Bounds on the spin states of a linear trimer of e_g ions with two electrons

The cluster has six orbitals and two electrons, with model parameters in eV:
- ions A, B and C: orbitals z² and x²−y² at ε = 0, with x²−y² raised by 0.5; U = 5, J = 0.8
Each atom has Σ εᵢnᵢ + U Σ nᵢ↑nᵢ↓, plus Kanamori's (U − 5J/2)nᵢnⱼ − 2J Sᵢ·Sⱼ + J(c†ᵢ↑c†ᵢ↓cⱼ↓cⱼ↑ + h.c.) for each pair of its orbitals. The hopping −t Σσ (c†ᵢσ cⱼσ + h.c.) has t = 0.8 for A(z²)–B(z²) and B(z²)–C(z²); t = 0.2 for A(x²−y²)–B(x²−y²) and B(x²−y²)–C(x²−y²).

E(S) is this finite model's lowest energy with total spin S. Which spin is lowest, and how much of the Hilbert space does a proof need?

Bounds are rounded outwards (lower ones down, upper ones up). Unless stated otherwise, differences and percentages come from the printed numbers.

Write n(s) for an atom with n electrons and spin s. The atomic multiplets used below are
- A, B and C: 0(0) at 0; 1(1/2) at 0 and 0.5; 2(0) at 4.557 and 6.443

Sort the states of spin S into classes by the multiplet on each atom, merging classes that differ by a symmetry of the bond pattern. If a state's parts have lengths xₖ, then ⟨H⟩ ≥ Σ fₖxₖ² − 2Σ τₖₗxₖxₗ, where fₖ is class k's atomic energy and τₖₗ, for l < k, is the norm of the hopping between two classes. So this comparison matrix's lowest eigenvalue bounds E(S) from below. H also conserves the parity of the electron count in each of {A(z²), B(z²), C(z²)} and {A(x²−y²), B(x²−y²), C(x²−y²)}, so each parity sector can have its own matrix, and E(S) is at least the least of their bounds. Numerically a lowest state lies in (even, even) for S = 0 and 1. There the matrix has eight classes for S = 0 and four classes for S = 1.

class | A B C | f | τ to earlier rows, S = 0 | τ to earlier rows, S = 1 | x² at the bound, S = 0 | true weight
1 | 1(1/2) 0(0) 1(1/2) | 0 | – | – | 0.349 | 0.350
2 | 1(1/2) 1(1/2) 0(0) | 0 | 1.13 to 1 | 1.13 to 1 | 0.593 | 0.593
3 | 1(1/2) 0(0) 1(1/2) | 1 | – | – | 0.00002 | <10⁻⁵
4 | 1(1/2) 1(1/2) 0(0) | 1 | 0.283 to 3 | 0.283 to 3 | 0.001 | 0.00003
5 | 0(0) 2(0) 0(0) | 4.557 | 1.40 to 2, 0.194 to 4 | no such state | 0.032 | 0.032
6 | 2(0) 0(0) 0(0) | 4.557 | 0.990 to 2, 0.137 to 4 | no such state | 0.016 | 0.016
7 | 0(0) 2(0) 0(0) | 6.443 | 0.776 to 2, 0.350 to 4 | no such state | 0.006 | 0.006
8 | 2(0) 0(0) 0(0) | 6.443 | 0.548 to 2, 0.247 to 4 | no such state | 0.003 | 0.003

With their entries unrounded, the matrices' lowest eigenvalues are at least −1.4748 and −1.1314. Next, keep all states below a cut in f. Alone they give an upper bound. Keeping their coupling to the rest, whose own block is replaced by floors from its comparison matrix, gives a lower bound. For S = 0 the cuts keep 9, 12 and 18 of 21 states. The last row is a verified diagonalization, and the others took 0.09 s in all.

method | E(0) | E(1)
classes by charge alone | ≥ −1.493 | ≥ −1.382
classes by multiplet | ≥ −1.475 | ≥ −1.132
classes by multiplet and parity | ≥ −1.475 | ≥ −1.132
cut at 1 eV | [−1.475, −1.131] | [−1.132, −1.131]
cut at 3 eV | [−1.472, −1.131] | [−1.132, −1.131]
cut at 6 eV | [−1.472, −1.405] | [−1.132, −1.131]
all states | [−1.4714, −1.4713] | [−1.1314, −1.1313]

For S = 0 the multiplet bound in the sector shown misses the last row's upper end by 0.0035 eV, or 0.24% of |E(0)|, which measures the gain from hopping. Making the true state's couplings between classes all negative accounts for 100% of the unrounded slack; that part is interference around loops of classes. The ground state is a singlet, and the triplet is 339.9 to 340.1 meV higher. Given its upper bound, the rows down to classes by charge alone already exclude the other spin shown.

With every hopping scaled, the bound by multiplet and parity and a numerical eigenvector give these brackets.

factor | E(0) | E(1) | width/|E(0)|
0.25 | [−0.30687, −0.30683] | [−0.28285, −0.28284] | 0.013%
0.5 | [−0.65892, −0.65853] | [−0.56569, −0.56568] | 0.059%
1.5 | [−2.3980, −2.3879] | [−1.69706, −1.69705] | 0.42%
2 | [−3.390, −3.369] | [−2.26275, −2.26274] | 0.62%